Exact dimer ground states of a spin-(1, 1, ½, ½) chain with two dimers per cell

Each cell n ∈ ℤ has spins aₙ, bₙ, cₙ and dₙ of lengths 1, 1, ½ and ½ (ħ = 1), in that order. With Tₙ = aₙ + bₙ and Uₙ = cₙ + dₙ,

H = D + λV, D = Σₙ [0.5 Tₙ² + 0.5 Uₙ²], V = Σₙ [dₙ·Tₙ₊₁ + 2 cₙ·Tₙ].

Singlets on these dimers have energy 0. Bracket the range −λ₋ ≤ λ ≤ λ₊ in which no state is lower.

Bounds are rounded outwards (lower ones down, upper ones up), but values after ≈ are rounded to the nearest. Percentages come from the printed bounds.

If C is a spin, or a sum of spins, outside a dimer of total spin T, and has length at most ℓ, then −r T²/2 ≤ C·T ≤ ℓ T²/2, with r = 1 for ℓ = ½ and ℓ + 1 otherwise, the triplet being the worst case. H ≥ 0 as long as each dimer's term in D pays for its terms in λV.

For λ > 0, the terms of V, grouped by dimer, obey (dₙ₋₁ + cₙ)·Tₙ + cₙ·Tₙ ≥ −(2 + 1) Tₙ²/2, so λ₊ ≥ 1/3. H is also the sum of the translates of

0.5 T₂² + 0.125 U₁² + 0.375 U₂² + λ[d₁·T₂ + 2 c₂·T₂],

which on c₁…d₂ first turns negative at |λ| = 0.5603 for total spin 0, 0.5347 for 1, 0.7947 for 2 and 1.6974 for 3 (and no sooner for any other), so λ₊ ≥ 0.534.

Any state with ⟨λV⟩ < 0 wins once |λ| > ⟨D⟩/|⟨V⟩|. Trial states that gained little or nothing are left out. As a product state that repeats every cell, couple b₁ with c₁ to total spin ½, pointing down, so that ⟨b₁·c₁⟩ = −1, ⟨bᶻ₁⟩ = −2/3 and ⟨cᶻ₁⟩ = 1/6; likewise a₂ with d₁, pointing up. Per cell this has ⟨D⟩ = 41/18 and ⟨V⟩ = −8/3, so λ₊ ≤ 41/48 ≈ 0.8542. The best state of a finite run, with singlets elsewhere, gives λ₊ ≤ 0.7808 on a₁…d₁ (total spin 1), 0.6683 on c₁…d₂ (1), 0.6363 on a₁…d₂ (0) and 0.5997 on c₁…d₃ (0). Matrix-product states of bond dimension χ give λ₊ ≤ 1.4508/2.4355 ≤ 0.5957 (χ = 4) and 1.5312/2.8061 ≤ 0.5457 (χ = 8). The shares printed above for c₁…d₂ are rounded, so its optimized bound below is higher. Sharing each term among its copies in a cluster, equally or optimally, gives these lower bounds on λ₊:

best cluster tried of each length | equal shares | optimized | short of 0.5457 by | time
d₁…d₂ | 0.514 | 0.514 | 5.8% | 0.02 s
c₁…d₂ | 0.529 | 0.5358 | 1.8% | 0.03 s
b₁…d₂ | 0.529 | 0.5358 | 1.8% | 0.05 s
b₁…a₃ | 0.529 | 0.5358 | 1.8% | 0.1 s
d₁…d₃ | 0.514 | 0.5414 | 0.79% | 0.6 s
c₁…d₃ | 0.528 | 0.5414 | 0.79% | 3 s

So 0.5414 ≤ λ₊ ≤ 0.5457. The lower bound comes from the row d₁…d₃, and the upper from the state with χ = 8, by separate certificates that are not printed.

For λ < 0, the terms of −V, grouped by dimer, obey −(dₙ₋₁ + cₙ)·Tₙ − cₙ·Tₙ ≥ −(1 + 1/2) Tₙ²/2, so λ₋ ≥ 2/3. H is also the sum of the translates of

0.5 T₂² + 0.5 U₂² + λ[d₁·T₂ + 2 c₂·T₂],

which on d₁…d₂ first turns negative at |λ| = 5.1813 for total spin ½, 0.8498 for 3/2, 1.1235 for 5/2 and 1.3333 for 7/2, so λ₋ ≥ 0.849.

As a product state that repeats every two cells, couple b₂ + c₂ (spin 3/2) with d₂ to total spin 1, pointing down, so that ⟨b₂·d₂⟩ = −5/6, ⟨c₂·d₂⟩ = −5/12, ⟨bᶻ₂⟩ = −5/6, ⟨cᶻ₂⟩ = −5/12 and ⟨dᶻ₂⟩ = 1/4; point a₁, b₁, c₁ up and d₁, a₂ down. Per cell this has ⟨D⟩ = 10/3 and ⟨V⟩ = 21/8, so λ₋ ≤ 80/63 ≈ 1.2698. Finite runs give λ₋ ≤ 1.0040 on c₁…d₂ (total spin 1) and 0.9353 on c₁…d₃ (0). Matrix-product states give λ₋ ≤ 1.3096/1.4269 ≤ 0.9178 (χ = 4), 1.2705/1.4075 ≤ 0.9027 (χ = 8), 1.2668/1.4084 ≤ 0.8995 (χ = 16) and 1.2652/1.4080 ≤ 0.8986 (χ = 32). Clusters give these lower bounds on λ₋:

best cluster tried of each length | equal shares | optimized | short of 0.8986 by | time
d₁…d₂ | 0.849 | 0.849 | 5.5% | 0.02 s
c₁…d₂ | 0.8619 | 0.865 | 3.7% | 0.03 s
b₁…d₂ | 0.8619 | 0.865 | 3.7% | 0.05 s
b₁…a₃ | 0.8619 | 0.865 | 3.7% | 0.1 s
d₁…d₃ | 0.849 | 0.874 | 2.7% | 0.7 s
c₁…d₃ | 0.862 | 0.874 | 2.7% | 3 s

So 0.874 ≤ λ₋ ≤ 0.8986. The lower bound comes from the row d₁…d₃, and the upper from the state with χ = 32, by separate certificates that are not printed.